BeHe₂⁷⁺ as a scalene triangle: a two-sided bound from Temple's inequality, with the next level bounded by Sturmians

An electron moves around these fixed nuclei, with positions (x, y, z) in bohr:
  1: charge 4 at (−0.02, 0.09, 0)
  2: charge 2 at (−0.31, −0.37, 0)
  3: charge 2 at (0.42, −0.31, 0)
E is the ground-state energy. In atomic units, without the constant repulsion between the nuclei, H = −∇²/2 + V, where V is the sum over the nuclei of −(charge)/(distance from the nucleus). Write Δ for ∇².
A variational calculation with many Gaussians gives E ≈ −15.321 (computed). It guides the search, but the proof does not rely on it. The task is to bound E from both sides, without a basis set. Proved bounds are rounded outwards at each step, and the window comes from the printed bounds.

Let E₁ be the next level among states that are even in z, as the lowest one is. On these states (H − E)(H − E₁) ≥ 0, as no level lies between. For a trial state with mean ⟨H⟩ < E₁ and variance σ² = ⟨H²⟩ − ⟨H⟩², that gives
  ⟨H⟩ − σ²/(E₁ − ⟨H⟩) ≤ E ≤ ⟨H⟩ (Temple's inequality).
E₁ may be replaced by a proved lower bound that is still above ⟨H⟩, but not by a variational estimate, which is too high. So first bound E₁ from below.

Let T = (k² − ∇²)/2. By the Birman–Schwinger principle, H has as many levels below −k²/2 as −kT⁻¹V has eigenvalues above k. For one nucleus of charge Z, that operator's eigenvalues are Z/n, and its eigenfunctions are the Sturmians of shell n, which are hydrogen-like orbitals that all have the exponent k. Keep the shells n ≤ N on each nucleus, and raise its other eigenvalues to Z/(N + 1). In the inner product ⟨f|T|g⟩, that gives
  −kT⁻¹V ≤ C + F,
where the number C is the sum of Z/(N + 1) over the nuclei, and F is the sum of Z(1/n − 1/(N + 1)) times the projection on each shell that is kept. F has finite rank, so its eigenvalues are those of a small matrix of the Sturmians' overlaps. These are polynomials times exponentials, such as (1 + kR) exp(−kR) for two 1s Sturmians a distance R apart. If C plus F's second largest eigenvalue on these states is at most k, then E₁ ≥ −k²/2. Each step tries one more shell on each group of nuclei, up to N = 3, and keeps the best if it gains enough. Here are the smallest such k, rounded up, as shells are added, where N is listed for the groups of nuclei {1}, {2} and {3}:
  N | size of the matrix | C | k | F's two largest eigenvalues | −k²/2, rounded down
  1, 1, 1 | 3 | 4.000 | 4.94 | 2.198, 0.932 | −12.3
  2, 1, 1 | 6 | 3.333 | 4.68 | 2.886, 1.337 | −11.0 (kept)
  1, 2, 1 | 6 | 3.667 | 4.84 | 2.397, 1.166 | −11.8
  1, 1, 2 | 6 | 3.667 | 4.88 | 2.362, 1.210 | −12.0
  3, 1, 1 | 12 | 3.000 | 4.64 | 3.222, 1.633 | −10.8
  2, 2, 1 | 9 | 3.000 | 4.51 | 3.120, 1.504 | −10.2 (kept)
  2, 1, 2 | 9 | 3.000 | 4.52 | 3.092, 1.511 | −10.3
  3, 2, 1 | 15 | 2.667 | 4.47 | 3.460, 1.796 | −10.0
  2, 3, 1 | 15 | 2.833 | 4.46 | 3.272, 1.625 | −10.0
  2, 2, 2 | 12 | 2.667 | 4.26 | 3.393, 1.593 | −9.1 (kept)
One more step, not shown, raises the bound by less than 5% of its distance from the computed E, so it is not kept. At k = 4.26, the condition was verified in interval arithmetic, which proves E₁ ≥ −9.1.

Terms that are alike share a coefficient, and are written as sums:
  Σ is over all the nuclei
  Σ_A is over nucleus 1
  Σ_B is over nucleus 2
  Σ_C is over nucleus 3
  Σ_K is over the pair (1, 2), 0.54 apart
  Σ_L is over the pair (1, 3), 0.59 apart
  Σ_M is over the pair (2, 3), 0.73 apart
Inside a sum, a is the electron's distance from the first nucleus and b from the second. So |∇a| = 1 and Δa = 2/a, and c = ∇a·∇b is the cosine of the angle between the directions to the two nuclei. Also r² = x² + y² + z².

Now take ψ = P, with P a combination of Slater-like functions, so that Hψ = VP − ΔP/2. The variance is the mean square of Hψ/ψ − ⟨H⟩, the deviation of the local energy. The tables of regions show where that is large, but do not steer the search. Each round scans a fixed list of functions, with exponents and constants sized from the variational calculation, skipping any that are nearly combinations of those in use. Of the candidates that do not raise ⟨H⟩ too far, it keeps the one that gives the least σ². The others shown are sampled afterwards, favouring a low σ² or ⟨H⟩ but leaving out near-ties with the one kept. These rounds are only computed, and the last state is then treated rigorously.

Using the computed E, draw an exponent at random near 0.9√(−2E), and round it. Start with equal orbitals on all the nuclei, P = Σ(exp(−5.2a)).
Then ⟨H⟩ ≈ −12.9 and σ² ≈ 130. Temple's correction is about 130/3.8 ≈ 34.

Round 1. The variance comes from these regions:
  region | probability | share of σ² | mean deviation there
  within 0.2 of nucleus 1 | 11% | 3% | −3
  within 0.2 of nucleus 2 | 10% | 41% | 13
  within 0.2 of nucleus 3 | 9% | 44% | 14
  in between | 61% | 11% | −3.3
  over 0.5 from every nucleus | 9% | 1% | −3.1
Some of the candidates have these Laplacians:
  f = Σ_M(exp(−2.6a − 5.2b)), Δf = Σ_M((−5.2/a − 10.4/b + 6.76(5 + 4c)) exp(−2.6a − 5.2b)).
  f = Σ_L((a + b)² exp(−2.6a − 2.6b)), Δf = Σ_L((4(a + b)/a − 5.2(a + b)²/a + 4(a + b)/b − 5.2(a + b)²/b + 4(1 + c) − 20.8(1 + c)(a + b) + 13.52(1 + c)(a + b)²) exp(−2.6a − 2.6b)).
  f = Σ_L(b² exp(−5.2a)), Δf = Σ_L((6 − 10.4b²/a + 27.04b² − 20.8bc) exp(−5.2a)).
  f = Σ_L(exp(−4.16a − 1.04b)), Δf = Σ_L((−8.32/a − 2.08/b + 1.0816(17 + 8c)) exp(−4.16a − 1.04b)).
With the coefficients that minimize σ² for each of the 90 candidates, the results include:
  function | its coefficient | ⟨H⟩ | σ²
  Σ_M(exp(−2.6a − 5.2b)) | −1.9 | −13.06 | 122
  Σ_L((a + b)² exp(−2.6a − 2.6b)) | 8.0 | −12.74 | 25.3
  Σ_L(b² exp(−5.2a)) | 14 | −12.85 | 49.3
  Σ_L(exp(−4.16a − 1.04b)) | 20 | −15.09 | 4.86
Keep Σ_L(exp(−4.16a − 1.04b)). Rounded, P = Σ(exp(−5.2a)) + 20 Σ_L(exp(−4.16a − 1.04b)).
Then ⟨H⟩ ≈ −15.09 and σ² ≈ 4.9. Temple's correction is about 4.9/6.0 ≈ 0.82.

Round 2. The variance comes from these regions:
  region | probability | share of σ² | mean deviation there
  within 0.2 of nucleus 1 | 24% | 40% | 1.5
  within 0.2 of nucleus 2 | 2% | 8% | −4
  within 0.2 of nucleus 3 | 2% | 4% | 1.2
  in between | 63% | 46% | −0.4
  over 0.5 from every nucleus | 9% | 2% | −0.6
Some of the candidates have these Laplacians:
  f = Σ_M((a² − b²) exp(−15a)), Δf = Σ_M((−90a + 30b²/a + 225a² − 225b² + 60bc) exp(−15a)).
  f = Σ_K(exp(−2.6a − 2.6b)), Δf = Σ_K((−5.2/a − 5.2/b + 13.52(1 + c)) exp(−2.6a − 2.6b)).
  f = Σ_K((a + b) exp(−2.6a − 2.6b)), Δf = Σ_K((2/a − 5.2(a + b)/a + 2/b − 5.2(a + b)/b − 10.4(1 + c) + 13.52(1 + c)(a + b)) exp(−2.6a − 2.6b)).
  f = Σ_M(exp(−5a − 5b)), Δf = Σ_M((−10/a − 10/b + 50 + 50c) exp(−5a − 5b)).
  f = Σ_K(exp(−2.6a − 2.6b)/(a + b)), Δf = Σ_K((−5.2/(a(a + b)) − 5.2/(b(a + b)) + 13.52(1 + c)/(a + b) − 2/(a(a + b)²) − 2/(b(a + b)²) + 10.4(1 + c)/(a + b)² + 4(1 + c)/(a + b)³) exp(−2.6a − 2.6b)).
With the coefficients that minimize σ² for each of the 89 candidates, the results include:
  function | its coefficient | ⟨H⟩ | σ²
  Σ_M((a² − b²) exp(−15a)) | 0.24 | −15.100 | 4.75
  Σ_K(exp(−2.6a − 2.6b)) | 11 | −15.278 | 1.51
  Σ_K((a + b) exp(−2.6a − 2.6b)) | 6.6 | −15.242 | 2.20
  Σ_M(exp(−5a − 5b)) | 11 | −15.092 | 4.68
  Σ_K(exp(−2.6a − 2.6b)/(a + b)) | 2.0 | −15.151 | 4.02
Keep Σ_K(exp(−2.6a − 2.6b)). Rounded, P = Σ(exp(−5.2a)) + 26 Σ_L(exp(−4.16a − 1.04b)) + 10 Σ_K(exp(−2.6a − 2.6b)).
Then ⟨H⟩ ≈ −15.28 and σ² ≈ 1.5. Temple's correction is about 1.5/6.2 ≈ 0.24.

Round 3. The variance comes from these regions:
  region | probability | share of σ² | mean deviation there
  within 0.2 of nucleus 1 | 22% | 42% | 0.4
  within 0.2 of nucleus 2 | 3% | 11% | 1.1
  within 0.2 of nucleus 3 | 2% | 2% | −1.0
  in between | 64% | 43% | −0.1
  over 0.5 from every nucleus | 9% | 2% | −0.4
Some of the candidates have these Laplacians:
  f = Σ_K(exp(−2.6a − 5.2b)), Δf = Σ_K((−5.2/a − 10.4/b + 6.76(5 + 4c)) exp(−2.6a − 5.2b)).
  f = Σ_K(exp(−5a − 5b)), Δf = Σ_K((−10/a − 10/b + 50 + 50c) exp(−5a − 5b)).
  f = Σ_L(exp(−5.2a − 2.6b)), Δf = Σ_L((−10.4/a − 5.2/b + 6.76(5 + 4c)) exp(−5.2a − 2.6b)).
  f = y exp(−10√(0.1 + r²)), Δf = (100r²y/(0.1 + r²) + 10r²y/((0.1 + r²)√(0.1 + r²)) − 50y/√(0.1 + r²)) exp(−10√(0.1 + r²)).
  f = Σ_L(a exp(−5.2b)), Δf = Σ_L((2/a − 10.4a/b + 27.04a − 10.4c) exp(−5.2b)).
With the coefficients that minimize σ² for each of the 88 candidates, the results include:
  function | its coefficient | ⟨H⟩ | σ²
  Σ_K(exp(−2.6a − 5.2b)) | −4.2 | −15.296 | 1.02
  Σ_K(exp(−5a − 5b)) | −7.5 | −15.288 | 1.28
  Σ_L(exp(−5.2a − 2.6b)) | −12 | −15.293 | 0.818
  y exp(−10√(0.1 + r²)) | 51 | −15.283 | 1.40
  Σ_L(a exp(−5.2b)) | 2.0 | −15.285 | 1.37
  Σ_L(b² exp(−5.2a)) | 7.0 | −15.289 | 0.554
Keep Σ_L(b² exp(−5.2a)). Rounded, P = Σ(exp(−5.2a)) + 30 Σ_L(exp(−4.16a − 1.04b)) + 14 Σ_K(exp(−2.6a − 2.6b)) + 7 Σ_L(b² exp(−5.2a)).
Then ⟨H⟩ ≈ −15.289 and σ² ≈ 0.55. Temple's correction is about 0.55/6.2 ≈ 0.089.

Round 4. The variance comes from these regions:
  region | probability | share of σ² | mean deviation there
  within 0.2 of nucleus 1 | 22% | 17% | 0.2
  within 0.2 of nucleus 2 | 3% | 16% | 0.9
  within 0.2 of nucleus 3 | 1% | 13% | −2.0
  in between | 64% | 42% | −0.1
  over 0.5 from every nucleus | 10% | 12% | 0.4
Some of the candidates have these Laplacians:
  f = x² exp(−5.2√(0.1 + r²))/(0.1 + r²), Δf = (2/(0.1 + r²) − 36.4x²/((0.1 + r²)√(0.1 + r²)) − 14x²/(0.1 + r²)² + 27.04r²x²/(0.1 + r²)² + 26r²x²/((0.1 + r²)²√(0.1 + r²)) + 8r²x²/(0.1 + r²)³) exp(−5.2√(0.1 + r²)).
  f = z² exp(−5.2√(0.1 + r²))/(0.1 + r²), Δf = (2/(0.1 + r²) − 36.4z²/((0.1 + r²)√(0.1 + r²)) − 14z²/(0.1 + r²)² + 27.04r²z²/(0.1 + r²)² + 26r²z²/((0.1 + r²)²√(0.1 + r²)) + 8r²z²/(0.1 + r²)³) exp(−5.2√(0.1 + r²)).
  f = Σ_M(exp(−2.6a − 2.6b)), Δf = Σ_M((−5.2/a − 5.2/b + 13.52(1 + c)) exp(−2.6a − 2.6b)).
  f = Σ_M(ab exp(−5a − 5b)), Δf = Σ_M((2a/b + 2b/a − 10a(2 + c) − 10b(2 + c) + 2c + 50ab(1 + c)) exp(−5a − 5b)).
  f = Σ_A(a exp(−5.2a)), Δf = Σ_A((2/a − 20.8 + 27.04a) exp(−5.2a)).
  f = Σ_A(exp(−5.2a)/(0.3 + a)), Δf = Σ_A((−10.4/(a(0.3 + a)) + 27.04/(0.3 + a) − 2/(a(0.3 + a)²) + 10.4/(0.3 + a)² + 2/(0.3 + a)³) exp(−5.2a)).
With the coefficients that minimize σ² for each of the 87 candidates, the results include:
  function | its coefficient | ⟨H⟩ | σ²
  x² exp(−5.2√(0.1 + r²))/(0.1 + r²) | no gain (meaning under about 1%)
  Σ_K(exp(−2.6a − 5.2b)) | −3.7 | −15.300 | 0.339
  z² exp(−5.2√(0.1 + r²))/(0.1 + r²) | 2.8 | −15.290 | 0.508
  Σ_M(exp(−2.6a − 2.6b)) | 8.6 | −15.310 | 0.290
  Σ_M(ab exp(−5a − 5b)) | 100 | −15.311 | 0.317
  Σ_A(a exp(−5.2a)) | 1.8 | −15.287 | 0.500
  Σ_A(exp(−5.2a)/(0.3 + a)) | −0.16 | −15.287 | 0.499
Keep Σ_M(exp(−2.6a − 2.6b)). Rounded, P = Σ(exp(−5.2a)) + 40 Σ_L(exp(−4.16a − 1.04b)) + 16 Σ_K(exp(−2.6a − 2.6b)) + 10 Σ_L(b² exp(−5.2a)) + 9 Σ_M(exp(−2.6a − 2.6b)).
Then ⟨H⟩ ≈ −15.310 and σ² ≈ 0.30. Temple's correction is about 0.30/6.2 ≈ 0.048.

Round 5. The variance comes from these regions:
  region | probability | share of σ² | mean deviation there
  within 0.2 of nucleus 1 | 20% | 15% | −0.19
  within 0.2 of nucleus 2 | 3% | 20% | 0.9
  within 0.2 of nucleus 3 | 2% | 8% | −0.7
  in between | 64% | 35% | −0.04
  over 0.5 from every nucleus | 11% | 22% | 0.5
Some of the candidates have these Laplacians:
  f = Σ_L(exp(−5.2a)/(1 + b)), Δf = Σ_L((−10.4/(a(1 + b)) + 27.04/(1 + b) − 2/(b(1 + b)²) + 10.4c/(1 + b)² + 2/(1 + b)³) exp(−5.2a)).
  f = Σ_M(exp(−5.2a − 2.6b)), Δf = Σ_M((−10.4/a − 5.2/b + 6.76(5 + 4c)) exp(−5.2a − 2.6b)).
  f = Σ_B(exp(−5.2a)), Δf = Σ_B((27.04 − 10.4/a) exp(−5.2a)).
  f = x exp(−10√(0.1 + r²)), Δf = (100r²x/(0.1 + r²) + 10r²x/((0.1 + r²)√(0.1 + r²)) − 50x/√(0.1 + r²)) exp(−10√(0.1 + r²)).
  f = Σ_C(a² exp(−10a)), Δf = Σ_C((6 − 60a + 100a²) exp(−10a)).
With the coefficients that minimize σ² for each of the 86 candidates, the results include:
  function | its coefficient | ⟨H⟩ | σ²
  Σ_L(exp(−5.2a)/(1 + b)) | −1.1 | −15.309 | 0.286
  Σ_M(exp(−5.2a − 2.6b)) | −5.1 | −15.313 | 0.199
  Σ_B(exp(−5.2a)) | −0.71 | −15.313 | 0.219
  x exp(−10√(0.1 + r²)) | −96 | −15.316 | 0.180
  Σ_C(a² exp(−10a)) | no gain
Keep x exp(−10√(0.1 + r²)). Rounded, P = Σ(exp(−5.2a)) + 40 Σ_L(exp(−4.16a − 1.04b)) + 13 Σ_K(exp(−2.6a − 2.6b)) + 7.6 Σ_L(b² exp(−5.2a)) + 9 Σ_M(exp(−2.6a − 2.6b)) − 100x exp(−10√(0.1 + r²)).
Then ⟨H⟩ ≈ −15.315 and σ² ≈ 0.19. Temple's correction is about 0.19/6.2 ≈ 0.031.

Round 6. The variance comes from these regions:
  region | probability | share of σ² | mean deviation there
  within 0.2 of nucleus 1 | 21% | 22% | 0.02
  within 0.2 of nucleus 2 | 3% | 13% | 0.4
  within 0.2 of nucleus 3 | 2% | 7% | −0.2
  in between | 64% | 38% | −0.07
  over 0.5 from every nucleus | 10% | 20% | 0.3
Some of the candidates have these Laplacians:
  f = Σ_C(exp(−15a)), Δf = Σ_C((225 − 30/a) exp(−15a)).
  f = Σ_K(ab exp(−5a − 5b)), Δf = Σ_K((2a/b + 2b/a − 10a(2 + c) − 10b(2 + c) + 2c + 50ab(1 + c)) exp(−5a − 5b)).
  f = Σ_A(exp(−5.2a)/(1 + a)), Δf = Σ_A((−10.4/(a(1 + a)) + 27.04/(1 + a) − 2/(a(1 + a)²) + 10.4/(1 + a)² + 2/(1 + a)³) exp(−5.2a)).
  f = Σ_L(b exp(−5.2a)), Δf = Σ_L((2/b − 10.4b/a + 27.04b − 10.4c) exp(−5.2a)).
With the coefficients that minimize σ² for each of the 85 candidates, the results include:
  function | its coefficient | ⟨H⟩ | σ²
  Σ_C(exp(−15a)) | no gain
  Σ_K(ab exp(−5a − 5b)) | 42 | −15.3159 | 0.132
  Σ_K(exp(−5a − 5b)) | −6.7 | −15.3168 | 0.119
  Σ_A(exp(−5.2a)/(1 + a)) | −0.58 | −15.3148 | 0.171
  Σ_L(b exp(−5.2a)) | 1.7 | −15.3161 | 0.177
Keep Σ_K(exp(−5a − 5b)). Rounded, P = Σ(exp(−5.2a)) + 32 Σ_L(exp(−4.16a − 1.04b)) + 12 Σ_K(exp(−2.6a − 2.6b)) + 5.5 Σ_L(b² exp(−5.2a)) + 6 Σ_M(exp(−2.6a − 2.6b)) − 90x exp(−10√(0.1 + r²)) − 7 Σ_K(exp(−5a − 5b)).
Then ⟨H⟩ ≈ −15.317 and σ² ≈ 0.12. Temple's correction is about 0.12/6.2 ≈ 0.019.

Round 7. The variance comes from these regions:
  region | probability | share of σ² | mean deviation there
  within 0.2 of nucleus 1 | 21% | 30% | −0.06
  within 0.2 of nucleus 2 | 3% | 6% | 0.1
  within 0.2 of nucleus 3 | 2% | 7% | −0.1
  in between | 64% | 32% | −0.03
  over 0.5 from every nucleus | 10% | 25% | 0.3
Some of the candidates have these Laplacians:
  f = Σ_K((b² − a²) exp(−15b)), Δf = Σ_K((30a²/b − 90b − 225a² + 60ac + 225b²) exp(−15b)).
  f = Σ_L((a² − b²) exp(−10a)), Δf = Σ_L((−60a + 20b²/a + 100a² − 100b² + 40bc) exp(−10a)).
  f = y² exp(−5.2√(0.1 + r²))/(0.1 + r²), Δf = (2/(0.1 + r²) − 36.4y²/((0.1 + r²)√(0.1 + r²)) − 14y²/(0.1 + r²)² + 27.04r²y²/(0.1 + r²)² + 26r²y²/((0.1 + r²)²√(0.1 + r²)) + 8r²y²/(0.1 + r²)³) exp(−5.2√(0.1 + r²)).
  f = exp(−10√(0.1 + r²)), Δf = (100r²/(0.1 + r²) + 10r²/((0.1 + r²)√(0.1 + r²)) − 30/√(0.1 + r²)) exp(−10√(0.1 + r²)).
With the coefficients that minimize σ² for each of the 83 candidates, the results include:
  function | its coefficient | ⟨H⟩ | σ²
  z² exp(−5.2√(0.1 + r²))/(0.1 + r²) | 1.5 | −15.3169 | 0.109
  Σ_L(b exp(−5.2a)) | 4.0 | −15.3180 | 0.0911
  Σ_K((b² − a²) exp(−15b)) | 0.19 | −15.3169 | 0.115
  Σ_L((a² − b²) exp(−10a)) | −0.78 | −15.3177 | 0.105
  y² exp(−5.2√(0.1 + r²))/(0.1 + r²) | no gain
  exp(−10√(0.1 + r²)) | −3.3 | −15.3173 | 0.115
Keep Σ_L(b exp(−5.2a)). Rounded, P = Σ(exp(−5.2a)) + 31 Σ_L(exp(−4.16a − 1.04b)) + 13 Σ_K(exp(−2.6a − 2.6b)) + 2 Σ_L(b² exp(−5.2a)) + 6.4 Σ_M(exp(−2.6a − 2.6b)) − 80x exp(−10√(0.1 + r²)) − 8.8 Σ_K(exp(−5a − 5b)) + 4 Σ_L(b exp(−5.2a)).
Then ⟨H⟩ ≈ −15.318 and σ² ≈ 0.093. Temple's correction is about 0.093/6.2 ≈ 0.015.
One more round still finds a gain, but only seven rounds were planned, so stop here.

For the last state kept, integration with interval arithmetic on boxes, with separate bounds at the nuclei and far away, gives −15.3192 ≤ ⟨H⟩ ≤ −15.3166 and σ² ≤ 0.0943. Temple's correction is at most 0.0943/6.21 ≤ 0.0152, which proves −15.3344 ≤ E ≤ −15.3166, a window of 0.018.